Exactly solvable pieces for the mixed-spin (1/2, 1) Heisenberg model on a 1/4-depleted simple cubic lattice, J = (1, 1, 1, 1)

Spins 1/2 (A sites) and 1 (B and C sites) sit on an infinite simple cubic lattice with 1/4 of its sites removed. Its 3D cell has six sites (A1, A2, B1, B2, C1, C2), and B1(1,0,0) is B1 shifted by (1,0,0) cells. Each cell's 13 bonds form four symmetry classes:
class 1, J₁ = 1: A1–B1, A1–B1(1,0,0), A1–B1(0,1,0), A1–B1(1,1,0), A2–B2, A2–B2(−1,0,0), A2–B2(0,−1,0), A2–B2(−1,−1,0) (making sheets)
class 2, J₂ = 1: A1–B2, A2–B1 (making dimers)
class 3, J₃ = 1: A1–C1, A2–C2 (making dimers)
class 4, J₄ = 1: C1–C2(0,0,−1) (making dimers)
H = Σ J Sᵢ·Sⱼ counts each bond once, with ħ = 1. Bound the ground-state energy per site, e.

Decimal bounds are rounded outwards (lower ones down, upper ones up). Gaps and percentages come from the printed numbers.

Let cₖ be the mean of ⟨S·S⟩ over class k. The classes have 4/3, 1/3, 1/3 and 1/6 bonds per site, so e = (4/3)c₁ + (1/3)c₂ + (1/3)c₃ + (1/6)c₄. An operator inequality on a small piece, averaged over its symmetry copies, constrains c₁, c₂, c₃ and c₄ in any state. Minimizing e under such constraints gives a lower bound. A piece's sites are numbered as listed, and a sum of spins shares its letter with its quantum number.

Single bonds allow −1 ≤ c₁, c₂, c₃ ≤ 1/2 for spins 1/2 and 1 and −2 ≤ c₄ ≤ 1 for spins 1 and 1, so e ≥ −7/3, with the optimum c = (−1, −1, −1, −2).

Stars.
(a) On the two-arm star {C1, A1, C2(0,0,−1)}, K = S₂+S₃ and T = S₁+K give S₁·K = (1/2)T(T+1) − (1/2)K(K+1) − 1, with minimum −5/2 at (K, T) = (3/2, 1/2) (next −1 at (1/2, 1/2) and (3/2, 3/2), then 1/2 at (1/2, 3/2)). Its bonds 1–2 (class 3) and 1–3 (class 4) give c₃ + c₄ ≥ −5/2, which the last optimum's −3 violates.
(b) On the five-arm star {A1, B1, B2, B1(1,0,0), B1(0,1,0), B1(1,1,0)}, K = S₂+…+S₆ and T = S₁+K give S₁·K = (1/2)T(T+1) − (1/2)K(K+1) − 3/8, with minimum −3 at (K, T) = (5, 9/2) (next −5/2 at (4, 7/2), then −2 at (3, 5/2)). Its bonds 1–2, 1–4, 1–5, 1–6 (class 1) and 1–3 (class 2) give 4c₁ + c₂ ≥ −3, which the last optimum's −5 violates.
(c) On the six-arm star {A1, B1, B2, C1, B1(1,0,0), B1(0,1,0), B1(1,1,0)}, K = S₂+…+S₇ and T = S₁+K give S₁·K = (1/2)T(T+1) − (1/2)K(K+1) − 3/8, with minimum −7/2 at (K, T) = (6, 11/2) (next −3 at (5, 9/2), then −5/2 at (4, 7/2)). Its bonds 1–2, 1–5, 1–6, 1–7 (class 1), 1–3 (class 2) and 1–4 (class 3) give 4c₁ + c₂ + c₃ ≥ −7/2, which the last optimum's −6 violates.
By (a), (b) and (c), e = (1/6)(c₃ + c₄) + (1/6)(4c₁ + c₂) + (1/6)(4c₁ + c₂ + c₃) ≥ −5/12 − 1/2 − 7/12 = −3/2, now at c = (−5/8, −1/2, −1/2, −2).

Complete multipartite pieces.
(d) On the square {A1, A2, B1, B2} (opposite corners first), K = S₁+S₂, L = S₃+S₄ and T = K+L give K·L = (1/2)T(T+1) − (1/2)L(L+1) − (1/2)K(K+1), with minimum −3 at (K, L, T) = (1, 2, 1) (next −2 at (1, 1, 0)). Its bonds 1–3, 2–4 (class 1) and 1–4, 2–3 (class 2) give 2c₁ + 2c₂ ≥ −3, which the last optimum's −9/4 satisfies.
They gain nothing, as c = (−5/8, −1/2, −1/2, −2) still satisfies both inequalities kept for these pieces. The other is 4c₁ ≥ −3, from equal weights on the square {A1, A1(1,0,0), B1(1,0,0), B1(1,1,0)} (opposite corners first).

Trial states give upper bounds.
Put B1, B2, C1 and C2 down and A1 and A2 up, reversing with each step along the third axis. Then 8 of 8, 2 of 2, 2 of 2 and 1 of 1 bonds are antiparallel, so c = (−1/2, −1/2, −1/2, −1) and e ≤ −7/6 < −1.1666.
On each antiparallel bond, with i up and j down, now apply exp(−2iθ SˣᵢSʸⱼ), and write s = sin θ, u = cos θ. These gates commute, and a partner of spin S shortens a site's mean spin by u^(2S). Summing 2S over a site's partners gives m = 12 (A1, A2), 5 (B1, B2) and 3 (C1, C2). With g = uᵐ⁻¹, a gated bond's ⟨S·S⟩ is multiplied by gᵢgⱼ + s(gᵢ + gⱼ):
  c₁ = −(1/2)u¹⁵ − (1/2)su⁴ − (1/2)su¹¹
  c₂ = −(1/2)u¹⁵ − (1/2)su⁴ − (1/2)su¹¹
  c₃ = −(1/2)u¹³ − (1/2)su² − (1/2)su¹¹
  c₄ = −u⁴ − 2su²
At s = 0.14, c ≈ (−0.5611, −0.5611, −0.5710, −1.2357) and e ≤ −1.3314.

Each row keeps the pieces above it, except in the last column. Gaps run from the exact fractions above to the −1.3314 of the gated state, relative to its magnitude.
pieces added | inequalities kept for these pieces (the strongest for each left side) | e ≥ | gap | e ≥ from these and single bonds
single bonds | 8 | −2.3334 | 75% | −2.3334
stars | 14 | −1.5000 | 13% | −1.5000
complete multipartite pieces | 2 | −1.5000 | 13% | −1.9167
The last column also rests on:
  for complete multipartite pieces, e = (1/3)c₃ + (1/6)c₄ + (1/6)(2c₁ + 2c₂) + (1/4)(4c₁) ≥ −1/3 − 1/3 − 1/2 − 3/4 = −23/12
Of the inequalities kept in all rows together, eleven aren't printed above, as no bound in the table needs them.

So −1.5000 ≤ e ≤ −1.3314. The gated state leaves slack 0.6933 in (a), 0.1945 in (b) and 0.1235 in (c). Multiplied by 1/6, 1/6 and 1/6, that is 69%, 19% and 12% of the gap of 0.1686. With e ≤ −1.3314, single bonds and the lettered inequalities force −0.875 ≤ c₁ ≤ −0.311; c₃ ≤ 0.006; c₄ ≤ −0.988.

Varying J₃ alone needs no new inequality. The bound is then a broken line:
J₃ | optimal c | e ≥
0 to 3/2 | (−1/2, −1, −1/2, −2) | −4/3 − (1/6)J₃
3/2 to 2 | (−1/2, −1/2, −1, −3/2) | −13/12 − (1/3)J₃